Using the spin of an open shell in a 2-RDM bound: one C–Cl σ bond and two unpaired electrons of the triplet F[C]Cl

The triplet CClF (SMILES F[C]Cl). Bond lengths in Å: C–Cl 1.64. We keep 4 electrons in 6 localized ROHF/cc-pVDZ orbitals of the triplet, and freeze the other 28. Filled in the mean field: 1 = σ(C–Cl). Half filled: 2 = sp(C), 3 = p(C). Empty: 4 = σ*(C–Cl), 5 = outer hybrid(C), 6 = outer sp(C). Outer orbitals lie beyond the valence shells.

H = Σ h_pq E_pq + ½ Σ (pq|rs)(E_pq E_rs − δ_qr E_ps), where E_pq = a_p†a_q + b_p†b_q, and a and b annihilate up and down electrons. Our bounds are for this finite model, defined by these rounded integrals, with h_pq = h_qp, (pq|rs) = (qp|rs) = (rs|pq) and all others zero. Repulsion integrals under 12 were replaced by their mean field. All energies are in millihartree.
h11 = −2508, h22 = −1832, h33 = −1759, h44 = −1510, h55 = −829, h66 = −853, h12 = −67, h14 = −225, h16 = 22, h24 = −1, h26 = 278, h35 = 265, h46 = −12
(11|11) = 681, (11|22) = 435, (11|33) = 469, (11|44) = 571, (11|55) = 397, (11|66) = 366, (22|22) = 603, (22|33) = 509, (22|44) = 442, (22|55) = 424, (22|66) = 491, (33|33) = 557, (33|44) = 469, (33|55) = 447, (33|66) = 426, (44|44) = 546, (44|55) = 393, (44|66) = 371, (55|55) = 393, (55|66) = 370, (66|66) = 450
(12|12) = 38, (13|13) = 39, (14|14) = 120, (15|15) = 15, (23|23) = 60, (24|24) = 43, (25|25) = 28, (26|26) = 98, (34|34) = 29, (35|35) = 95, (36|36) = 23, (46|46) = 16, (56|56) = 37
(11|12) = −33, (11|14) = 45, (11|24) = 38, (11|26) = −89, (11|35) = −79, (11|46) = 14, (22|12) = 61, (22|14) = 81, (22|16) = −22, (22|24) = −47, (22|26) = −134, (22|35) = −138, (33|12) = 39, (33|14) = 107, (33|16) = −19, (33|24) = −25, (33|26) = −122, (33|35) = −139, (44|12) = −17, (44|14) = 59, (44|26) = −97, (44|35) = −94, (44|46) = 23, (55|12) = 25, (55|14) = 64, (55|16) = −13, (55|24) = −16, (55|26) = −87, (55|35) = −89, (66|12) = 48, (66|14) = 68, (66|24) = −37, (66|26) = −79, (66|35) = −100
(12|14) = 35, (12|24) = −13, (12|26) = −22, (12|35) = −28, (13|23) = 33, (13|25) = −18, (13|34) = 29, (13|36) = −15, (13|45) = −12, (13|56) = 24, (14|24) = −30, (14|26) = −47, (14|35) = −57, (16|26) = 17, (16|35) = 14, (23|25) = −32, (23|34) = 15, (23|36) = −23, (23|56) = 42, (24|26) = 15, (24|35) = 19, (25|36) = 22, (25|56) = −20, (26|35) = 74, (26|46) = −14, (36|56) = −13

How cheaply can we narrow the window on the energy E of the lowest triplet, and how much comes from its spin alone? The variational 2-RDM (two-electron reduced density matrix) lower bound, or bootstrap, is a semidefinite program. Its unknowns are the one- and two-body moments (expectation values), and it minimizes ⟨H⟩ under conditions that the true state meets. The moments that it finds, the minimizer, need not be those of any state. They can be taken real, and averaged over spin rotations and the changes of orbitals' signs that leave H unchanged. For an open shell, averaging over rotations makes the program smaller but the bound weaker. We start with the sum rules ⟨N⟩ = 4, ⟨E_pq N⟩ = 4⟨E_pq⟩ and ⟨S²⟩ = 2, and with ⟨O†O⟩ ≥ 0 for every O that removes two electrons (the P condition), adds two (Q) or moves one (G). Our plan from the start is to take the state with Sz = S in place of the average over rotations. In the first step we compare that with some cheap conditions, and then we set a target for the gap. At each later step we try further conditions, going on to larger ones, up to a limit, if none gains much. We shortlist them by their results, and from that list keep the cheapest that meets the target, or else the cheapest that gains at least half as much as the best.

For orbital 1, say, α1 = a1†a1, β1 = b1†b1, α1′ = 1 − α1, n1 = E11, m1 = 2 − n1, q1 = n1 − 1, S1 is its spin, and z1, s1 and d1 project on zero, single and double occupation. A configuration lists the number of electrons in each orbital. The upper bound comes from a trial state, here the lowest triplet eigenvector, at −5765.583. Its main configurations, with their weights rounded down, are 211000 98.8%, 011200 0.39%, 110110 0.16%, 111100 0.16%, 101101 0.09%, 200011 0.08%. Numbers are computed in floating point unless they are called proved. Proved bounds are rounded outwards. Unproved energies and gains can be off by 1 in their last digit, as we round them so that they add up. Working uses the printed numbers, an expectation value given without working uses the unrounded moments, and a 0 may be a small number rounded.

Step 1. P, Q and G give −5768.506, which leaves a gap of 2.923. We show a few of the moments, rounded, in units of 10⁻⁴. We mostly pick ones that differ a lot from the trial state's, or that a test below depends on.
moment | meaning | trial state | minimizer
z1 | σ(C–Cl) empty | 45 | 83
m1n4 | holes in σ(C–Cl) times electrons in σ*(C–Cl) | 222 | 314
m1q3 | holes in σ(C–Cl) times excess electrons in p(C) | −19 | 16
q3n4 | excess electrons in p(C) times electrons in σ*(C–Cl) | −19 | 13
S2·S3 | spin correlation of sp(C) and p(C) | 2475 | 2486
S2·S4 | spin correlation of sp(C) and σ*(C–Cl) | 4 | 15
E41² | a pair from σ(C–Cl) to σ*(C–Cl) | −1251 | −1501
Against the trial state, the minimizer changes the terms of H that move no electrons by +3.25. Among the others, it saves most on moving a pair from σ(C–Cl) to σ*(C–Cl) (−3.00), then an electron from σ(C–Cl) to σ*(C–Cl) (−1.76), then two electrons from sp(C) and p(C) to outer hybrid(C) and outer sp(C) (−1.10).

In this step we search separately for inequalities that involve the total spin, and reserve up to two numbered tests for them, even if other kinds of test promise more. To find the other numbered tests, we scan thousands of simple inequalities at the minimizer, and pick a few that it breaks, favouring short ones with a large estimated gain.

(1) While sp(C) holds one electron, the other orbitals have spin ½ or 3/2, to make 1 in all. Then S2·S = ½(S² + S2² − (S − S2)²) is 1 or −½. So S2·S ≤ s2.
⟨S2·S⟩ = ⟨¾ s2 + S1·S2 + S2·S3 + S2·S4 + S2·S5 + S2·S6⟩ = ¾(9970) + 6 + 2486 + 15 + (−1) + (−2) = 9981.5
⟨s2 − S2·S⟩ = 9970 − 9981.5 = −11.5, which is impossible. The trial state gives 6.3. Mixing in 11.5/17.8 ≈ 65% of the trial state would repair it, so alone it can close at most that much of the gap.

(2) An orbital that is empty or doubly occupied acts as a spin ½ (Anderson's pseudospin), which adding a pair flips. W = ¼[(n3 − 1)(n4 − 1) + (E34² + E43²)] is a product of the pseudospins of p(C) and σ*(C–Cl). It is ¼ or −¾ if neither is singly occupied, and otherwise 0. So W ≤ ¼(1 − s3).
⟨¼(1 − s3) − W⟩ = ⟨¼ + ¼ q3 − ¼ s3 − ¼ q3n4 − ½ E43²⟩ = 2500 + ¼(−35) − ¼(9964) − ¼(13) − ½(4) = −5, which is impossible. The trial state gives 5.5. So alone it can close at most 5/10.5 ≈ 48% of the gap.

(3) An odd number of electrons in σ(C–Cl) and outer hybrid(C) leaves a net spin. With Y = m1 − 2 q3 − n5 − 1 and T = S1 + S5, Y + 2Tz is odd, so its square is at least 1, and averaging over rotations gives 3Y² + 4T² ≥ 3.
⟨Y²⟩ = ⟨5 − m1 + 4 q3 + 3 n5 + 2 z1 − 4 s3 + 2 d5 − 4 m1q3 − 2 m1n5 + 4 q3n5⟩ = 50000 − 181 + 4(−35) + 3(34) + 2(83) − 4(9964) + 2(2) − 4(16) − 2(33) + 4(−27) = 9857
⟨T²⟩ = ⟨¾ s1 + ¾ s5 + 2 S1·S5⟩ = ¾(15) + ¾(31) + 2(−1) = 32.5
⟨3Y² + 4T² − 3⟩ = 3(9857) + 4(32.5) − 30000 = −299, which is impossible. The trial state gives 181.

Erdahl's T2 condition is ⟨O†O + OO†⟩ ≥ 0 for any sum O of products of a creator followed by two annihilators. The three-body terms cancel. T2′ extends T2 by letting each of its two squares add its own single annihilators, on any of the same orbitals, to O. Three sets in braces give the orbitals for each of O's three factors. Doublet or quartet limits O to that spin. We can ask that a few orbitals have a positive reduced density matrix, with only the electron numbers and spins that the other orbitals can complete. Its higher moments are new unknowns, shared with any other condition on those orbitals.
A condition's cost is its number of Lagrange multipliers: one for an equation or inequality, and r(r + 1)/2 for each spin block with r rows, which makes 2034 for P, Q and G. Its least eigenvalue is that of its matrix at the current minimizer, in the moments' units, with a row for each distinct product of operators. Its gain is the rise in the bound when we add it and solve again. A density matrix has a row for each allowed state. Higher moments are chosen to make the least eigenvalue as large as possible, even where kept conditions share them.
Instead of averaging over rotations, we can take the member |ψ⟩ of the multiplet with Sz = S. Its up and down moments are then separate unknowns, the sum rules say that N↑ − 3, N↓ − 1 and S₊ = Σ a_p†b_p annihilate it, and each block has one change in Sz instead of one spin.
To search for good orbitals for a type of condition, we estimate the gains of many choices, solve with up to three of the most promising, and list the best. Other candidates may just take the orbitals of a numbered test. In all we solve with 16 conditions, and list 11.
condition | cost | least eigenvalue | gain
(1) alone | 1 | – | 0.032
(2) alone | 1 | – | 0.018
(1) for every choice of orbitals | 6 | – | 0.032
(2) for every choice of orbitals | 30 | – | 0.018
(3) for every choice of orbitals | 60 | – | 0.040
density matrix of {1,3,5} | 77 | −1.5 | 0.190
density matrices of {1,2,4}, {1,3,4} and {2,3,4} | 231 | −3.9 | 1.096
density matrix of {1,2,3,4} | 426 | −2.3 | 1.790
T2′ on {1,2,4}†{1,3}{3,4} | 480 | −42 | 0.972
doublet T2 on {2,3,4,5}†{1,4}{1,2,4} | 528 | −33 | 1.067
P, Q and G for Sz = S | 5772 | – | 2.721
Taking Sz = S gains most in this table, but we put a low cap on the others' cost. Adding all of T1 instead, as defined below, would gain 1.590 at a cost of 2695. As planned, we take Sz = S from now on, and the gap falls to 0.202. We set a target of 0.02.

Step 2. The unit is now 10⁻⁵.
moment | meaning | trial state | minimizer
m1n4 | holes in σ(C–Cl) times electrons in σ*(C–Cl) | 2222 | 2262
α3 − β3 | spin density of p(C) | 99407 | 99397
α6 − β6 | spin density of outer sp(C) | 215 | 225
S1·S6 | spin correlation of σ(C–Cl) and outer sp(C) | 11 | 4
E41² | a pair from σ(C–Cl) to σ*(C–Cl) | −12506 | −12634

T1 is like T2, but for products of three annihilators. The negative eigenvalues of the whole T1 matrix, over spin orbitals, add up to −262 in those units, with most weight on products of the orbitals 145 (8%), 134 (7%), 146 (7%) and 236 (6%).

(4) X = α4 + β5 + α6 − α1′ takes integer values, so X(X − 1) ≥ 0.
⟨½X(X − 1)⟩ = ⟨α1′ − α1′α4 − α1′β5 − α1′α6 + α4β5 + α4α6 + β5α6⟩ = 631 − 611 − 6 − 98 + 0 + 73 + 2 = −9, which is impossible. The trial state gives 0.8.

Spin-resolved P, Q and G count only the part of O|ψ⟩ whose spin equals its Sz = M ≥ 0. With O′ = [S₊, O] and O″ = [S₊, O′], its squared norm is ⟨O†O⟩ − ⟨O′†O′⟩/(2M + 2) + ⟨O″†O″⟩/(2(2M + 2)(2M + 3)).
(5) O = 2 a3a5 + a2a6 leads to M = 0, and has O′ = 2 a5b3 + 2 b5a3 + a6b2 + b6a2 and O″ = −4 b5b3 − 2 b6b2.
⟨O†O⟩ = ⟨α2α6 + 4 α3α5 + 4 a2†a6†a5a3⟩ = 31 + 4(14) + 4(−14) = 31
⟨O′†O′⟩ = ⟨β2α6 + α2β6 − 2 a2†b6†b2a6 + 4 β3α5 + 4 α3β5 − 8 a3†b5†b3a5 − 4 a6†b2†b5a3 + 4 a6†b2†b3a5 + 4 a2†b6†b5a3 − 4 a2†b6†b3a5⟩ = 15 + 16 − 2(14) + 4(19) + 4(5) − 8(0) − 4(0) + 4(17) + 4(0) − 4(14) = 111
⟨O″†O″⟩ = ⟨4 β2β6 + 16 β3β5 + 16 b2†b6†b5b3⟩ = 4(0) + 16(0) + 16(0) = 0
So the part with that spin has a squared norm proportional to 12⟨O†O⟩ − 6⟨O′†O′⟩ + ⟨O″†O″⟩ = 12(31) − 6(111) + 0 = −294, which is impossible. The trial state gives 88. So alone it can close at most 294/382 ≈ 77% of the gap.

The Brillouin conditions are ⟨[H, E_pq]⟩ = 0, which holds in any eigenstate.
We solve with 10 conditions, and list 8.
condition | cost | least eigenvalue | gain
(5) alone | 1 | – | 0.009
(4) alone | 1 | – | 0.006
Brillouin conditions | 15 | – | 0.000
density matrix of {2,4,6} | 116 | – | 0.007
T1 on {3}{1,2}{1,2,4,6} | 336 | −9.6 | 0.014
spin-resolved Q | 906 | −0.12 | 0.000
spin-resolved P | 906 | −11 | 0.036
spin-resolved G | 3960 | −13 | 0.038
Nothing comes from the Brillouin conditions, since P, Q and G are the same in any orbitals, so that no rotation of the minimizer can lower its energy. We keep spin-resolved P, and the gap falls to 0.166.

Step 3.
moment | meaning | trial state | minimizer
n5 | electrons in outer hybrid(C) | 331 | 342
α3 − β3 | spin density of p(C) | 99407 | 99394
α6 − β6 | spin density of outer sp(C) | 215 | 225
S1·S2 | spin correlation of σ(C–Cl) and sp(C) | 26 | 34
E41² | a pair from σ(C–Cl) to σ*(C–Cl) | −12506 | −12605

The negative eigenvalues of T1 add up to −173, led by 134 (11%), 145 (10%), 236 (7%) and 146 (6%). Those of T2 add up to −858, led by 4†16 (3%), 1†14 (3%), 4†14 (3%) and 2†14 (3%).

(6) This tests the amplitude for moving an electron from σ(C–Cl) to sp(C) with the T1 operators u = a2a5a6, v = a1a5a6, w = a2a3a6 and x = a1a4a5, writing (u,v) for ⟨u†v + vu†⟩.
(u,u) = ⟨α2α5α6 + α2′α5′α6′⟩ = ⟨1 − α2 − α5 − α6 + α2α5 + α2α6 + α5α6⟩ = 75
(v,v) = ⟨α1α5α6 + α1′α5′α6′⟩ = ⟨α1′ − α1′α5 − α1′α6 + α5α6⟩ = 541
(w,w) = ⟨α2α3α6 + α2′α3′α6′⟩ = ⟨1 − α2 − α3 − α6 + α2α3 + α2α6 + α3α6⟩ = 31
(x,x) = ⟨α1α4α5 + α1′α4′α5′⟩ = ⟨α1′ − α1′α4 − α1′α5 + α4α5⟩ = 31
(u,v) = ⟨−a2†a1 + a2†a1α5 + a2†a1α6⟩ = −207
(u,w) = ⟨−a5†a3 + a5†a3α2 + a5†a3α6⟩ = −1
(u,x) = ⟨−a2†a6†a4a1⟩ = 17
(v,w) = ⟨a1†a5†a3a2⟩ = −21
(v,x) = ⟨a6†a4α1′ − a6†a4α5⟩ = −53
(w,x) = 0
For O = 10u + 4v + 3w + x, (O,O) = 100(75) + 16(541) + 9(31) + 31 + 80(−207) + 60(−1) + 20(17) + 24(−21) + 8(−53) + 6(0) = −742, which is impossible. The trial state gives 176. So alone it can close at most 742/918 ≈ 81% of the gap.

Braces limit O to some orbitals.
We solve with 25 conditions, and list 12. From a long list like this one we also drop some at random, but never the best of all.
condition | cost | least eigenvalue | gain
(6) alone | 1 | – | 0.007
(6) with any coefficients | 10 | −6.2 | 0.007
T2 on {3}†{1,2}{1,4,6} | 302 | −5.3 | 0.007
density matrices of {1,2,3}, {1,2,4}, {1,2,5} and {2,4,6} | 464 | – | 0.022
T1 on {1,2,4,5} | 620 | −5.2 | 0.010
spin-resolved Q | 906 | −0.34 | 0.000
T2 on {1,3}†{1,2}{1,3,4,6} | 2190 | −7.5 | 0.013
T2′ on {1,4}†{3,5}{1,2,4} | 2318 | −6.6 | 0.006
T1 on {1,2,4,5,6} | 2660 | −12 | 0.036
spin-resolved G | 3960 | −9.1 | 0.027
all of T1 | 8610 | −16 | 0.106
T2′ on {1,2,3,4,5,6}†{1,4}{1,3,4,5} | 14040 | −9.6 | 0.040
We keep all of T1, and the gap falls to 0.060.

Step 4.
moment | meaning | trial state | minimizer
m1 | holes in σ(C–Cl) | 1501 | 1511
n4 | electrons in σ*(C–Cl) | 1400 | 1411
α2 − β2 | spin density of sp(C) | 99568 | 99563
α5 − β5 | spin density of outer hybrid(C) | 324 | 329
E41E53 | electrons from σ(C–Cl) to σ*(C–Cl) and from p(C) to outer hybrid(C) | 5736 | 5809
Against the trial state, the minimizer changes the terms of H that move no electrons by +0.162. Among the others, it saves most on moving two electrons from σ(C–Cl) and p(C) to σ*(C–Cl) and outer hybrid(C) (−0.083), then two electrons from σ(C–Cl) and sp(C) to σ*(C–Cl) and outer sp(C) (−0.071), then a pair from σ(C–Cl) to σ*(C–Cl) (−0.055).

The negative eigenvalues of T2 add up to −59, led by 4†14 (8%), 4†15 (3%), 1†14 (3%) and 5†35 (3%).

We solve with 8 conditions, and list 7.
condition | cost | least eigenvalue | gain
density matrix of {1,2,3} | 116 | – | 0.000
spin-resolved Q | 906 | 0.36 | 0.000
spin-resolved G | 3960 | −0.50 | 0.004
T2′ on {1,2,3,4,5,6}†{1,4}{1,3,4,5} | 14040 | −0.22 | 0.000
T2 on {1,2,3,4,5}†{1,2,3,4,6}{1,2,3,4,6} | 33350 | −1.0 | 0.007
T2 on {1,2,3,4,5,6}†{3,4,5}{1,2,3,4} | 33420 | −1.3 | 0.009
all of T2 | 102132 | −4.8 | 0.060
The last addition has cut the gain of T2′ on {1,2,3,4,5,6}†{1,4}{1,3,4,5} from 0.040 to 0.000. We keep all of T2, and the gap falls to 0.000.

That meets the target. All three spin-resolved conditions, in place of our additions, would leave 0.139. Leaving out each addition in turn would lose 0.000, 0.000 and 0.060. So all of T1, the costliest that the target can spare, could now be dropped, which would save 8610 and leave a gap of 0.000. For comparison, P, Q and G for Sz = S would leave 0.061 with all of T1 at a cost of 8610, or 0.000 with all of T2′ at a cost of 109632.

For the conditions that we kept, the Lagrange multipliers write H as a constant plus terms with nonnegative expectation values (a sum-of-squares certificate, too long to print). Rounding them and the trial state, checking in exact arithmetic and rounding the result outwards proves −5765.583 ≤ E ≤ −5765.582.